Error bounds on the occupation of 4b₂ in thioketene

Thioketene, H₂CCS, is planar (yz), with C–C′–S in that order along the twofold axis z. It has C–H = 1.09 Å, C–C′ = 1.31 Å, C′–S = 1.56 Å and ∠HCC′ = 121°. Ĥ is the Coulomb Hamiltonian of 10 electrons (20 more are frozen) in 8 orbitals: 2b₂² 9a₁² 2b₁² 3b₂² 3b₁² of Hartree–Fock (RHF) in cc-pVDZ, and the span of their 3 most occupied MP2 natural virtuals. Its rounded integrals define a finite-basis problem, not the continuum one. Energies are in mEh, with totals counted from E(RHF) = −474.381 Eh. The Fock levels are 2b₂ −623 (49% on C), 9a₁ −585 (65% on S), 2b₁ −499 (46% on C′), 3b₂ −423 (65% on S), 3b₁ −326 (56% on S), 4b₂ 137 (61% on C′), 4b₁ 228 (48% on C′) and 10a₁ 440 (62% on S). Percentages are uncertified weights of orbitals on sets of like atoms and, below, of vectors in excitations i → a of the RHF determinant (only the largest are listed).

ψ is the lowest of 326 ¹A₁ states (in C₂v), and A is the occupation of 4b₂, the number of electrons in that orbital. Operators are projected on these states. Enclose ⟨A⟩ in ψ from the means E, a and standard deviations σ, Δ of Ĥ, A in trial states φ: the normalized Møller–Plesset wavefunctions through a given order. A sharp floor under the second level may be used. Bounds are rounded outwards. Widths are taken from the printed bounds; other table entries, intermediate steps and diagnostics use unrounded values.

As an exception, ratios quoted in the text come from the printed numbers. Bounds on sin θ are rounded up, and the worst-case cos θ down.

The one-electron matrix of A has the rounded eigenvalues 0 (×7), 1. Filling the unrounded ones from either end with 5 pairs gives A₋ = 0 ≤ A ≤ A₊ = 2. The determinant is an eigenstate of A, with Δ = 0, and its σ² = 299² is 19% 9a₁ 3b₂ → 4b₂ 10a₁, 11% 3b₂² → 4b₂² and 9.7% 9a₁² → 10a₁². The second ¹A₁ level (45% 3b₂ → 4b₂), rounded down, is β = 209. A verified Cholesky factorization of Ĥ − β plus a rank-one term proves that only ψ lies below it (this step needs the whole matrix, and is not timed below).

Write ψ = φ cos θ + χ sin θ, with χ ⊥ φ. Any admixture of levels above β adds to the spread of φ's energy, so (Temple, Eckart) tan θ ≤ σ/(β − E), which for order 1 is 109.9/(209 + 68.4): at worst, sin θ = 0.369 and cos θ = 0.9294. If B ⪰ 0 has mean b in φ, Cauchy–Schwarz gives ⟨B⟩ ≥ ⟨ψ|B|φ⟩²/b ≥ (b cos θ − Δ sin θ)²/b for a positive bracket (Weinhold). Here a = 0.037 and Δ = 0.2353. For B = A the bracket is 0.037×0.9294 − 0.2353×0.369 = −0.052, which adds nothing to A₋. For B = 2 − A the bracket is 1.963×0.9294 − 0.2353×0.369 = 1.738, so ⟨A⟩ ≤ 2 − 1.738²/1.963 ≈ 0.47.

The same steps for each trial state, with the milliseconds taken to find it, give:
φ | dimension | ms | E | σ | a | Δ | sin θ ≤ | lower | upper
RHF | 1 | <0.1 | 0.0 | 299 | 0.000 | 0 | 0.820 | A₋ | 1.35
order 1 | 43 | 0.2 | −68.4 | 110 | 0.037 | 0.235 | 0.369 | A₋ | 0.47
order 2 | 249 | 0.3 | −75.8 | 46.2 | 0.051 | 0.284 | 0.160 | A₋ | 0.19
order 3 | 326 | 0.3 | −77.1 | 20.0 | 0.059 | 0.305 | 0.0697 | 0.023 | 0.111
order 4 | 326 | 0.4 | −77.3 | 8.63 | 0.061 | 0.312 | 0.0302 | 0.043 | 0.082
order 6 | 326 | 0.5 | −77.4 | 1.68 | 0.0623 | 0.316 | 0.00587 | 0.0586 | 0.0661
order 8 | 326 | 0.7 | −77.4 | 0.332 | 0.0625 | 0.317 | 0.00116 | 0.0618 | 0.0633

The width at order 8 is 2.4% of 0.0626, the distance from RHF's 0 to the uncertified true 0.0626.

Diagonalization (uncertified) gives E₀ = −77.40 and ⟨A⟩ = 0.06260, and locates the slack. For some of the trial states, the table compares the bound on sin θ that an exact E₀ would allow with the true value, and then shows what the error χ is made of and how much it changes ⟨A⟩:
φ | E − E₀ | Eckart's √((E − E₀)/(β − E₀)) | true sin θ | χ | cosine of χ and (A − a)φ | linear term, sin 2θ ⟨χ, Aφ⟩ | ⟨A⟩ − a
order 1 | 9.0 | 0.18 | 0.10 | 56% doubles | 0.38 | 0.018 | 0.026
order 2 | 1.6 | 0.075 | 0.041 | 58% doubles | 0.42 | 0.0098 | 0.011
order 3 | 0.29 | 0.033 | 0.018 | 45% doubles | 0.33 | 0.0037 | 0.0040
order 4 | 0.057 | 0.015 | 0.0083 | 45% doubles | 0.35 | 0.0018 | 0.0019
order 6 | 0.0024 | 0.0029 | 0.0018 | 41% doubles | 0.27 | 0.00031 | 0.00031

At order 2, the bound on sin θ is 3.9 times the truth: it allows for an error only 286 above E₀, while the root-mean-square excitation is 1110.

With order 8's sin θ ≤ 0.00116, other observables are bounded too:
observable | range | RHF | a | Δ | lower | upper
C–C′ midpoint density, the density of all electrons halfway between those nuclei (in a₀⁻³) | [0.2895, 0.3726] | 0.349 | 0.34812 | 0.0256 | 0.34806 | 0.34819
dipole moment μ_z, Σqz over all charges q, about the centre of nuclear charge (in D) | [−45.4, 28.8] | −1.539 | −1.342 | 7.50 | −1.360 | −1.324

Varying C–C′, with new orbitals, order 8 gives:
C–C′ | β − E | σ | sin θ ≤ | range | a | Δ | lower | upper
1.10 Å | 308 | 0.180 | 0.000586 | [0, 2] | 0.05734 | 0.304 | 0.05698 | 0.05771
1.31 Å | 286 | 0.332 | 0.00116 | [0, 2] | 0.0625 | 0.317 | 0.0618 | 0.0633
1.50 Å | 264 | 0.519 | 0.00197 | [0, 2] | 0.0654 | 0.324 | 0.0641 | 0.0668
1.80 Å | 212 | 8.05 | 0.0380 | [0, 2] | 0.071 | 0.341 | 0.047 | 0.101
2.10 Å | 150 | 18.5 | 0.123 | [0, 2] | 0.07 | 0.334 | 0.01 | 0.19

So ⟨A⟩ rises at each step up to 1.50 Å.